Rydberg blockade on a trivalent cage of 2 quadrilaterals, 8 pentagons and 4 hexagons, at detuning Δ = 0.5

Among 24 atoms, the blockaded pairs are the path 1–2–…–24, 1–8, 1–11, 2–5, 3–12, 4–21, 6–20, 7–18, 9–16, 10–14, 13–22, 15–24, 17–24, 19–23. No such pair may be doubly excited. In units of half the Rabi frequency, H = −Σ σˣᵢ − Δk on the allowed configurations, where k counts excited atoms and Δ = 0.5. Bound the lowest energy E₀.

Bounds, including those on Hψ/ψ, ⟨k⟩ and the cliques' levels, are rounded outwards (lower ones down, upper ones up). Widths come from the printed bounds.

Keeping the blockade only inside the cliques {1,8}, {2,3}, {4,5}, {6,20}, {7,18}, {9,16}, {10,11}, {12,13}, {14,15}, {17,24}, {19,23}, {21,22} enlarges the space, which can only lower the energy. Each clique is then a superatom whose drive grows as √size, with lowest level −(0.5 + √(0.25 + 4×2))/2 > −1.687, so E₀ ≥ −12×1.687 = −20.244.

Off-diagonal elements are ≤ 0, so E₀ ≥ min Hψ/ψ for any ψ > 0 (Barta). The N(k) configurations with k excitations leave at most F(k) atoms free to be excited. Take ψ = 0.76ᵏ. Then Hψ/ψ (last column) is lowest for an excited set that leaves the most free:
k | N | such a set | its free atoms | F | −k/0.76 − 0.5k − 0.76F ≥
0 | 1 | {} | {1…24} | 24 | −18.24
1 | 24 | {1} | {3…7,9,10,12…24} | 20 | −17.02
2 | 240 | {2,4} | {6…20,22,23,24} | 18 | −17.32
3 | 1304 | {1,3,5} | {7,9,10,13…24} | 15 | −16.85
4 | 4214 | {1,3,5,7} | {9,10,13…17,19…24} | 13 | −17.15
5 | 8344 | {1,3,5,7,9} | {13,14,15,17,19…24} | 10 | −16.68
6 | 10,064 | {1,3,5,7,9,17} | {13,14,15,19…23} | 8 | −16.98
7 | 7112 | {1,3,5,7,9,15,17} | {13,19…23} | 6 | −17.28
8 | 2705 | {1,3,5,7,9,13,15,17} | {19,20,21,23} | 4 | −17.57
9 | 464 | {1,3,5,7,9,13,15,17,21} | {19,23} | 2 | −17.87
10 | 22 | {1,3,5,7,9,13,15,17,19,21} | {} | 0 | −18.16
So this ψ gives E₀ ≥ −18.24. From above, ψ = 0.7ᵏ weights the rows by N×0.49ᵏ ≈ 1, 11.8, 57.6, 153, 243, 236, 139, 48.2, 8.99, 0.756, 0.0176. The unrounded weights give ⟨k⟩ ≥ 4.434, so E₀ ≤ −(0.5 + 2/0.7)⟨k⟩ ≤ −14.88.

Now let ψ be any function of k. Barta gives E₀ ≥ −17.05 if every ratio r(k) = ψ(k+1)/ψ(k) has F(k)r(k) ≤ 17.05 − 0.5k − k/r(k−1). Rounding each down:
  r(0) = 17.05/24 → 0.7104
  r(1) = (17.05 − 0.5 − 1/0.7104)/20 → 0.7571
  r(2) = (17.05 − 1 − 2/0.7571)/18 → 0.7449
  r(3) = (17.05 − 1.5 − 3/0.7449)/15 → 0.7681
  r(4) = (17.05 − 2 − 4/0.7681)/13 → 0.7571
  r(5) = (17.05 − 2.5 − 5/0.7571)/10 → 0.7945
  r(6) = (17.05 − 3 − 6/0.7945)/8 → 0.8122
  r(7) = (17.05 − 3.5 − 7/0.8122)/6 → 0.8219
  r(8) = (17.05 − 4 − 8/0.8219)/4 → 0.8291
  r(9) = (17.05 − 4.5 − 9/0.8291)/2 → 0.8474
and finally 17.05 − 5 − 10/0.8474 ≈ 0.25 ≥ 0. This is a tridiagonal eigenproblem with squared off-diagonals (k+1)F(k) = 24, 40, 54, 60, 65, 60, 56, 48, 36, 20. Rayleigh's upper bound replaces F(k) by its mean (k+1)N(k+1)/N(k), giving 24, 2²×240/24 ≈ 40.0, 3²×1304/240 ≈ 48.9, 4²×4214/1304 ≈ 51.7, 5²×8344/4214 ≈ 49.5, 6²×10064/8344 ≈ 43.4, 7²×7112/10064 ≈ 34.6, 8²×2705/7112 ≈ 24.3, 9²×464/2705 ≈ 13.9, 10²×22/464 ≈ 4.74.

Or each excited atom brings its own factor:
atoms | neighbours | factor | true occupation ≈
1, 6, 9, 12, 14, 18, 21, 23 | 1: {2,8,11} | 0.68 | 0.18
2, 3, 4, 5, 15, 16, 17, 24 | 2: {1,3,5} | 0.83 | 0.22
7, 8, 13, 22 | 7: {6,8,18} | 0.83 | 0.21
10, 11, 19, 20 | 10: {9,11,14} | 0.68 | 0.18
Of the 34,494 configurations, none is worse than the first of these three:
  none excited, all free: −12×0.68 − 12×0.83 ≥ −18.120
  {1,3,5,7,10,13,15,17,19,21} excited, none free: −5 − 4/0.68 − 6/0.83 ≥ −18.112
  {1,3,5,7,9,13,15,17,19,21} excited, none free: −5 − 4/0.68 − 6/0.83 ≥ −18.112
So E₀ ≥ −18.120, against −18.24 with one factor.

Barta's and Rayleigh's bounds, each optimized separately, with parameters counted after symmetry and widths relative to the 10.0646 that driving provably gains below −5:
  ψ(k), from the two tridiagonal eigenvalues (10 parameters): [−17.0487, −14.9115], 21%
  a factor per excited atom (4 parameters, 0.2 s): [−18.1150, −14.8937], 32%
  × a function of k (13 parameters, 0.5 s): [−17.0419, −14.9160], 21%
  × a factor per free atom (17 parameters, 0.9 s): [−15.6142, −15.0378], 5.7%
  × second-neighbour pair factors (27 parameters, 1 s): [−15.4753, −15.0446], 4.3%
  eigenvector (all 34,494 configurations, 0.3 s): [−15.0647, −15.0646]

Elsewhere ψ(k) gives [−5.09, −4.99] at Δ = −4, [−14.47, −12.83] at Δ = 0, [−27.34, −23.80] at Δ = 2 and [−201.00, −200.23] at Δ = 20. For large Δ the ends approach −10Δ − 20/Δ and −10Δ − 4.74/Δ.